The saturation field of the Hubbard model of polypentalene ladder

An infinite chain of C3H units is modelled by one π orbital on each of the sites A, B, C (carbon). Each cell's bonds, with the far end's cell offset in brackets, are of three types:
  α: A–C, C–B(1), with t = 2.4
  β: B–A(1), with t = 2.4
  γ: A–B, with t = 2.2
Coordination numbers are 3 for A and B, and 2 for C.

  H = −Σ_bonds t T_ij + Σ_sites (U/2) q_i²,

with T_ij = Σ_σ (c†_iσ c_jσ + h.c.) and q_i = n_i − 1. Here U = 5. Energies are in eV. There is n = 1 electron per site. A field adds −ω times the total Sᶻ. What is the least ω = ω_c at which the state with all spins up is a ground state?

Bounds are rounded outwards (lower ones down, upper ones up), and Lanczos's values of Δ up. Percentages come from the printed bounds.

A lower bound on ω_c. The polarized state cannot hop, and is an eigenstate of H with energy 0 per site. If one flipped spin changes H by Δ, a dilute gas of them wins for ω < −Δ. Apply S⁻_A − S⁻_B, summed over the cells R with phase exp(ikR) at k = 0. Lanczos's recursion from this state has the diagonal elements 0, 5, 5, 5, 5 and squared couplings 53.92, 311112/8425, ≈35.108, ≈22.835. Numbers marked ≈ are rounded from exact fractions, which the later steps use. Two vectors give Δ = 2.5 − √(6.25 + 53.92) ≤ −5.2569, and further ones −6.5025, −6.9150 and −7.0126.
A larger basis has every configuration, up to translation, that H reaches in a few steps from a flip within one site. With 147 of them, the lowest Δ is about −7.068 at k = 0, −7.193 at π/6, −7.332 at π/3, −7.340 at 5π/12, −7.292 at π/2, −7.024 at 2π/3, −6.539 at 5π/6 and −6.073 at π. At k = 5π/12, the best of 13 values scanned, the proved bounds are:
steps | configurations | ω_c is at least
1 | 11 | 5.3757
2 | 25 | 6.7745
3 | 39 | 7.1447
4 | 51 | 7.2576
6 | 75 | 7.3230
9 | 111 | 7.3380
12 | 147 | 7.3396
The flip can also fall apart. A hole at k = 5π/12 changes H by at most −2.8038, and a distant down electron at k = 0 by at most −3.9000, so ω_c ≥ 6.7038, which is no better.

An upper bound. Spread the terms of one cell of H − ωSᶻ − μ Σ q_i over equivalent places in a cluster operator h, or in several (I, II, …). The whole is then a positive sum of symmetric copies of these, so if all spins up is lowest in each, it is an exact ground state. The table has the least ω for which this was proved, with each type of term's total shared equally and with the shares optimized. In equal sharing, each of several clusters counts once for every symmetric copy that it has per cell. The equivalent sites are A ~ B. Sites are named by position, so B1 is site B of cell 1.
row | sites | bonds | equal weights | optimized | excess over 7.3396 | seconds
(a) | A0 C0; B0 A1; A0 B0 | 1α; 1β; 1γ | 12.116 | 10.448 | 42% | 0.2
(b) | B0 A1 C1; A0 B0 C0 | 1α 1β; 1α 1γ | 10.765 | 9.886 | 35% | 0.3
(c) | A0 B0 C0 A1 | 1α 1β 1γ | 11.155 | 9.515 | 30% | 0.3
(d) | B0 A1 B1 C1 | 1α 1β 1γ | 12.407 | 9.402 | 28% | 0.2
(e) | A0 B0 C0 A1 B1 | 2α 1β 2γ | 8.951 | 8.236 | 12% | 0.5
(f) | A0 C0 A1 B1 A2 | 2α 1β 1γ | 11.992 | 9.123 | 24% | 0.7
(g) | A0 B0 C0 A1 B1 C1 | 3α 1β 2γ | 10.094 | 8.115 | 11% | 1
(h) | B0 C0 A1 B1 C1 A2 | 2α 2β 1γ | 12.666 | 9.046 | 23% | 1
(i) | C0 A1 B1 C1 A2 B2 C2 | 4α 1β 2γ | 10.559 | 8.040 | 9.5% | 4

Row (a), with sites numbered from 1 as listed, has bonds α 12 in I, β 12 in II and γ 12 in III. At ω = 10.45 and μ = 0, take
  h on I = −4.8 T_12 − 0.463 q_1² + 2.5 q_2² − 7.165 Sᶻ_1 − 10.45 Sᶻ_2.
  h on II = −2.4 T_12 + 2.85(q_1² + q_2²)/2 − 7.166(Sᶻ_1 + Sᶻ_2)/2.
  h on III = −2.2 T_12 + 2.613(q_1² + q_2²)/2 − 6.569(Sᶻ_1 + Sᶻ_2)/2.
All spins up has −8.8075, −3.583 and −3.2845. With Sᶻ lower by ½, 1, 3/2, … the lowest levels exceed that by about 0.10, 0.002, 9.38, 17.62 on I; 0.82, 0.0009, 4.40, 7.17 on II; 0.75, 0.001, 4.03, 6.57 on III. So ω_c ≤ 10.45. The table's 10.448 has a separate certificate, not shown, with less rounded coefficients.

Row (b) has bonds α 23, β 12 in I and α 13, γ 12 in II. At ω = 9.89 and μ = 0, take
  h on I = −2.395 T_23 − 2.4 T_12 + 0.321 q_1² + 2.272 q_2² + 1.22 q_3² − 3.806 Sᶻ_1 − 6.396 Sᶻ_2 − 4.935 Sᶻ_3.
  h on II = −2.405 T_13 − 2.2 T_12 + 2.182 q_1² + 0.225 q_2² + 1.28 q_3² − 6.089 Sᶻ_1 − 3.489 Sᶻ_2 − 4.955 Sᶻ_3.
All spins up has −7.5685 and −7.2665. The levels exceed that by about 0.45, 0.002, 2.59, 4.33, 10.56, 15.14 on I; 0.41, 0.002, 2.46, 4.17, 10.16, 14.53 on II. So ω_c ≤ 9.89. The table's 9.886 has a separate certificate.

Row (e) has bonds α 13 35, β 24, γ 12 45. At ω = 8.24 and μ = −0.108, take
  h = −4.8(T_13 + T_35)/2 − 2.4 T_24 − 2.2(T_12 + T_45)/2 + 2.093(q_1² + q_5²)/2 + 2.907(q_2² + q_4²)/2 + 2.5 q_3² + 0.113(q_1 + q_5)/2 + 0.103(q_2 + q_4)/2 + 0.108 q_3 − 7.36(Sᶻ_1 + Sᶻ_5)/2 − 9.12(Sᶻ_2 + Sᶻ_4)/2 − 8.24 Sᶻ_3.
All spins up has −12.36. The levels exceed that by about 0.18, 0.002, 0.22, 0.97, 2.75, 4.43, 9.13, 12.92, 19.85, 24.72. So ω_c ≤ 8.24. The table's 8.236 has a separate certificate.

Row (g) has bonds α 13 35 46, β 24, γ 12 45. At ω = 8.12 and μ = −0.335, take
  h = −2.22 T_13 − 2.243 T_35 − 0.337 T_46 − 2.4 T_24 − 1.086 T_12 − 1.114 T_45 + 0.835 q_1² + 1.476 q_2² + 1.755 q_4² + 0.934 q_5² + 2.59 q_3² − 0.09 q_6² + 0.183 q_1 + 0.164 q_2 + 0.149 q_4 + 0.174 q_5 + 0.413 q_3 − 0.078 q_6 − 3.462 Sᶻ_1 − 4.499 Sᶻ_2 − 4.813 Sᶻ_4 − 3.466 Sᶻ_5 − 7.627 Sᶻ_3 − 0.493 Sᶻ_6.
All spins up has −12.18. The levels exceed that by about 0.001, 0.003, 0.004, 0.12, 0.62, 1.62, 3.39, 4.94, 9.57, 13.43, 19.77, 24.36. So ω_c ≤ 8.12. The table's 8.115 has a separate certificate.

Row (i) is best, and equal weights reach only 8.951. Result: 7.3396 ≤ ω_c ≤ 8.04 eV. So no larger complex can lie more than 0.7004 per flip below the best of the trial states. The upper bound comes from row (i), by a separate certificate that is not shown.